Band minimum with Rashba spin–orbit coupling and a Zeeman term, in a centred rectangular lattice with plane group cm

A spin-½ particle in the infinite plane has H = p² + p₁σy − p₂σx + 0.1 σz + V, where p₁ and p₂ are the components of −i∇ along ∇x and across it (on the side of ∇y), and

V = −0.5 C₁ − 0.5 C₂ − 0.5 C₃
C₁ = cos x cos y
C₂ = cos x sin y
C₃ = cos 2y

The coordinates are the phases bᵢ·r of the conventional cell's reciprocal basis, so ∇² = ∂x² + 0.5∂y², with energies in units of ħ²b₁²/2m. Reciprocal vectors G = (h, j) have integer entries with h + j even, and |G|² = h² + 0.5j². Bound its least energy E₁ over all Bloch vectors. Γ is the point k = 0.

Bounds are rounded outwards (lower ones down, upper ones up), and squared distances are rounded up. Percentages come from the printed numbers.

Term by term V ≥ −(0.5×1 + 0.5×1 + 0.5×1) = −1.5, and subdividing the cell proves V ≥ v = −1.06. First bound E₀, the least energy of p² + V, whose eigenfunction is positive and so fully symmetric.

function | t = p² | mean square
f₁ = 1 | 0 | 1
f₂ = cos x cos y | 1.5 | 1/4
f₃ = cos x sin y | 1.5 | 1/4
f₄ = cos 2y | 2 | 1/2
f₅ = cos x cos 3y | 5.5 | 1/4
f₆ = cos x sin 3y | 5.5 | 1/4
f₇ = cos 4y | 8 | 1/2

C₁f₁ = f₂
C₂f₁ = f₃
C₃f₁ = f₄
Vf₁ = −0.5 f₂ − 0.5 f₃ − 0.5 f₄
C₁f₄ = (1/2) f₂ + (1/2) f₅
C₂f₄ = −(1/2) f₃ + (1/2) f₆
C₃f₄ = (1/2) f₁ + (1/2) f₇
Vf₄ = −0.25 f₁ − 0.25 f₂ + 0.25 f₃ − 0.25 f₅ − 0.25 f₆ − 0.25 f₇

Orthogonal to f₁ and f₄, p² + V ≥ t + v ≥ 1.5 − 1.06 = 0.44. So E = −0.243 is a lower bound if the Schur complement of p² + V − E on f₁ and f₄ is nonnegative. Each other function lowers that by at most the product of its couplings over t + v − E, which leaves [[a, b], [b, c]], with
a = 0.243 − 0.125/0.683 ≥ 0.0599
c = 1.1215 − 0.03125/0.683 − 0.03125/4.683 − 0.03125/7.183 ≥ 1.0647
b = −0.25
As a > 0 and ac ≥ b², E₀ ≥ −0.243. From above, f₁ + u f₄ has energy (−0.5 u + u²)/(1 + 0.5 u²), and u = 0.24 gives E₀ ≤ −0.060. More functions give −0.1448 ≤ E₀ ≤ −0.1447.

Without V the least energy is min [p² − √(p² + 0.01)] = −0.26, so E₁ ≥ −1.320. Multiplying the minimizing spinor plane wave by that eigenfunction gives E₁ ≤ E₀ − 0.26 ≤ −0.404. Completing squares, H = (p₁ + 0.5σy)² + (p₂ − 0.5σx)² − 0.5 + 0.1σz + V. A gauge field, even a matrix one, can't bring the kinetic energy below that of the spinor's modulus, so this diamagnetic inequality gives E₁ ≥ E₀ − 0.5 − 0.1 ≥ −0.745. Or give a share s of p² to the spin terms and the rest to V, and add the two parts' least energies. These rows include the best of s = 0.1, 0.2, …, 0.9:

s | spin part ≥ | lattice part ≥ | E₁ ≥
0.4 | −0.629 | −0.235 | −0.864
0.6 | −0.423 | −0.331 | −0.754
0.8 | −0.321 | −0.507 | −0.828

V's symmetries, with the spin turned to match and time reversed for each reflection, leave 1/2 of the zone, a quadrilateral with corners (3/4, 0), (1/4, 1), (−1/4, 1) and (−3/4, 0). Keep 86 spinor waves, and use H ≥ p² − |p| − 1.16 on the rest, with |p| ≥ |G| − max |k|, in a Schur complement at energy 0.6, to get a lower matrix. Cut the domain into cells, and let μ be the lower matrix's least eigenvalue at k, which is at most the lowest band there. For any point c, μ − |k − c|² is concave in k, so its least value at the corners bounds the whole cell. With rounded entries, eight triangles give E₁ ≥ −0.594:

corners | μ there | c | squared distance to c | least difference
(0, 0), (−1/2, 1/2), (−3/4, 0) | −0.380, −0.479, −0.458 | (−0.43, 0.09) | 0.189, 0.089, 0.107 | −0.569
(0, 0), (−1/4, 1), (−1/2, 1/2) | −0.380, −0.499, −0.479 | (−0.18, 0.59) | 0.207, 0.089, 0.107 | −0.588
(1/4, 1/2), (−1/4, 1), (−1/8, 1/2) | −0.466, −0.499, −0.463 | (−0.02, 0.77) | 0.110, 0.080, 0.048 | −0.579
(1/4, 1/2), (−1/8, 1/2), (0, 0) | −0.466, −0.463, −0.380 | (0.07, 0.48) | 0.033, 0.039, 0.121 | −0.502
(1/4, 1/2), (1/4, 1), (−1/4, 1) | −0.466, −0.458, −0.499 | (−0.02, 0.77) | 0.110, 0.100, 0.080 | −0.579
(1/2, 1/2), (1/4, 1), (1/4, 1/2) | −0.479, −0.458, −0.466 | (0.39, 0.72) | 0.037, 0.059, 0.044 | −0.517
(3/4, 0), (1/4, 1/2), (0, 0) | −0.499, −0.466, −0.380 | (0.45, 0.09) | 0.095, 0.125, 0.207 | −0.594
(3/4, 0), (1/2, 1/2), (1/4, 1/2) | −0.499, −0.479, −0.466 | (0.52, 0.23) | 0.080, 0.037, 0.110 | −0.579

Ritz's value at about (0.638, 0.001), found by the bisection below, gives E₁ ≤ −0.502753. The slack is the distance to the best upper bound, as a share of E₀ − E₁ ≈ 0.358. Now bisect the worst cell repeatedly, each half keeping its parent's bound if that is better. Here the corner values and distances aren't rounded.

method | E₁ ≥ | slack | time
diamagnetic | −0.745 | 68% | –
sharing, s = 0.6 | −0.754 | 70% | –
two triangles | −1.041 | 150% | 9 ms
eight triangles | −0.591 | 25% | 52 ms
30 triangles | −0.5096 | 1.9% | 0.3 s
120 triangles | −0.502755 | 0.00056% | 1.4 s

So −0.502755 ≤ E₁ ≤ −0.502753. At Γ the band is at least −0.380, so the minimum isn't there. The spin terms gain between 1.37 and 1.38 times what they do without V. At other couplings:

spin–orbit terms times | E₀ − E₁ | without V | a near-best k
0.5 | [0.122, 0.123] | 0.103 | (0.13, 0.02)
1 | [0.357, 0.359] | 0.260 | (0.64, 0.001)
1.5 | [0.745, 0.746] | 0.567 | (0.73, 0)